Second-order bounds on the dipole moment μ_z of triplet BeC

BeC has a bond of 1.67 Å, with z pointing from Be to C. Ĥ is the Coulomb Hamiltonian of 6 electrons (4 more are frozen) in 8 orbitals: 3σ² 4σ² 1π² of Hartree–Fock (ROHF) in cc-pVTZ, and the 4 virtual combinations closest to the ANO-RCC-MB space. Its rounded integrals define a finite-basis problem, not the continuum one. Energies are in Eh, with totals counted from E(ROHF) = −52.269 Eh. The spin-averaged Fock levels are 3σ −0.729 (72% on C), 4σ −0.317 (61% on C), 1π −0.117 (81% on C), 5σ −0.004 (71% on Be), 2π 0.174 (81% on Be) and 6σ 0.493 (62% on Be). Percentages are uncertified weights of orbitals on atoms and, below, of vectors in excitations i → a of the ROHF determinant (only the largest are listed).

ψ is the lowest of 384 ³A₂ states (in C₂v), and A is the dipole moment μ_z, Σqz over all charges q, about the centre of nuclear charge (in D). Operators are projected on these states. Enclose ⟨A⟩ in ψ with a width quadratic in the error of the trial states φ: configuration interaction truncated by excitation rank. A sharp floor under the second level may be used. Bounds are rounded outwards. Widths are taken from the printed bounds; other table entries, intermediate steps and diagnostics use unrounded values.

As exceptions, shares of the width and ratios quoted in the text come from the printed numbers. The bound s on the sine of φ's angle to ψ is rounded up.

The one-electron matrix of A has the rounded eigenvalues −5.75, −3.08 (×2), −1.48, 2.5, 4.89 (×2), 8.84, and the frozen electrons add 3.22. Filling the unrounded ones from either end with 4 up spins and 2 down spins gives A₋ = −19.1 ≤ A ≤ A₊ = 38.1. The second ³A₂ level (73% 4σ → 5σ), rounded down, is β = −0.029. A verified Cholesky factorization of Ĥ − β plus a rank-one term proves that only ψ lies below it (this step needs the whole matrix, and is not timed below). Let E and a be the means in φ, r = (Ĥ − E)φ, σ = ‖r‖ and f = (A − a)φ. By Temple and Eckart, the sine of φ's angle to ψ is at most s = σ/√(σ² + (β − E)²).

For x ⊥ φ, subtracting [Ĥ, |x⟩⟨φ| − |φ⟩⟨x|] from A leaves ⟨A⟩ unchanged since ψ is an eigenstate (the hypervirial theorem). In φ, the mean becomes a′ = a − 2⟨r, x⟩ and the spread ρ = ‖f − Kx‖, where K is Ĥ − E projected off φ. Splitting ψ along and across φ then puts ⟨A⟩ between a′ ∓ 2sρ + s²(A∓ − a′ ∓ 2σ‖x‖), and solving Kx ≈ f removes the term linear in s.

CISDTQ5 has E = −0.1035 and σ = 0.0003438, so s = 0.0003438/√(0.0003438² + 0.0745²) ≈ 0.00462. It has a = −1.46184, ‖f‖ = 5.578 and ⟨r, f⟩ = −1.08×10⁻⁵. On f, K has mean 0.33384 and root mean square 0.38283, so the best multiple is x = (0.33384/0.38283²) f = 2.28 f, with ρ = 5.578×√(1 − (0.33384/0.38283)²) ≈ 2.73. With x minimizing ρ among m vectors f, Kf, …:
m | ms | ρ | ‖x‖ | a′ | 2sρ | lower | upper
0 | – | 5.58 | 0 | −1.46184 | 0.0515 | −1.52 | −1.40
1 | 0.8 | 2.73 | 12.7 | −1.46179 | 0.0252 | −1.488 | −1.435
2 | 2 | 1.69 | 17.7 | −1.46178 | 0.0156 | −1.478 | −1.445
4 | 4 | 1.14 | 20.9 | −1.46174 | 0.0105 | −1.473 | −1.450
8 | 6 | 0.400 | 26.4 | −1.46178 | 0.00369 | −1.4659 | −1.4572
16 | 8 | 0.0351 | 28.4 | −1.46179 | 0.000324 | −1.4625 | −1.4606
32 | 13 | 3.05×10⁻⁶ | 28.4 | −1.46179 | 2.82×10⁻⁸ | −1.4622 | −1.4609

At m = 32 the bounds are −1.46179 − 2.82×10⁻⁸ − 2.13×10⁻⁵×(17.64 + 0.020) and −1.46179 + 2.82×10⁻⁸ + 2.13×10⁻⁵×(39.56 + 0.020). The two terms in ρ are then 0.0043% of the width, against 86% at m = 0. The last x is 67% 4σ → 5σ, 12% ROHF and 6.0% 4σ² → 5σ², and its largest contribution to a′ − a is 5.7×10⁻⁵ (3σ² 4σ² 1π² → 5σ² 2π² 6σ²).

Diagonalization gives −1.4618, from which these errors are counted. Trial states that give no bound, or are all but exact, are left out. Each row uses the first m within 15% of its best width (before clipping to A's range), and the last column divides its width by 2.89, the distance from ROHF's −4.35 to the uncertified true −1.46 (A₋ or A₊ marks a bound no better than that):
φ | dimension | σ | s | error of a | of the last a′ | width at m = 0 | m used | lower | upper | relative width
CISD | 85 | 0.113 | 0.867 | 0.021 | −0.076 | 57 | 1 | A₋ | 38 | 20
CISDT | 227 | 0.0665 | 0.681 | −0.13 | −0.014 | 43 | 4 | −13 | 21 | 12
CISDTQ | 349 | 0.0222 | 0.287 | 0.0071 | −0.0017 | 12 | 8 | −3.3 | 2.2 | 1.9
CISDTQ5 | 383 | 0.000344 | 0.00462 | −5.8×10⁻⁵ | −2.7×10⁻⁷ | 0.12 | 32 | −1.4622 | −1.4609 | 0.00045

From CISDT to CISDTQ5, s falls 150-fold, the plain width 360-fold and the corrected one 26000-fold. The ROHF value, −4.34767, is first excluded by CISDTQ, and CISDTQ5 proves that correlation in this space raises ⟨A⟩ by 2.8854 to 2.8868 D. ⟨A⟩ is negative, as CISDTQ5 is the first to prove, so that the C end is the negative one. Of the uncertified shift, 2.89, changes of occupation (chiefly 3σ −0.034, 4σ −0.411, 1π −0.035, 5σ +0.396 and 2π +0.062) supply 2.31. The other 0.58 is off-diagonal, A_pq times the density matrix, with its largest terms from 4σ–5σ (2×5.20×0.102 ≈ 1.1), 1π–2π (4×2.78×(−0.0411) ≈ −0.46) and 4σ–6σ (2×1.01×(−0.0908) ≈ −0.18).

Changing Be–C from 1.67 Å, with new orbitals, CISDTQ5 gives:
Be–C | ROHF | range | s | m | ρ | a′ | lower | upper
1.50 Å | −5.23 | [−17.6, 35.2] | 0.016 | 16 | 0.029 | −1.169 | −1.174 | −1.159
2.00 Å | −2.71 | [−22.1, 44] | 0.017 | 16 | 0.026 | −1.694 | −1.700 | −1.680
2.30 Å | −1.77 | [−24.8, 49.4] | 0.0091 | 16 | 0.011 | −1.4830 | −1.4851 | −1.4786
2.70 Å | −0.99 | [−28.5, 56.6] | 0.0027 | 32 | 3.9×10⁻⁵ | −0.73852 | −0.73873 | −0.73811

So ⟨A⟩ is lower at 2.00 Å than at any other value shown.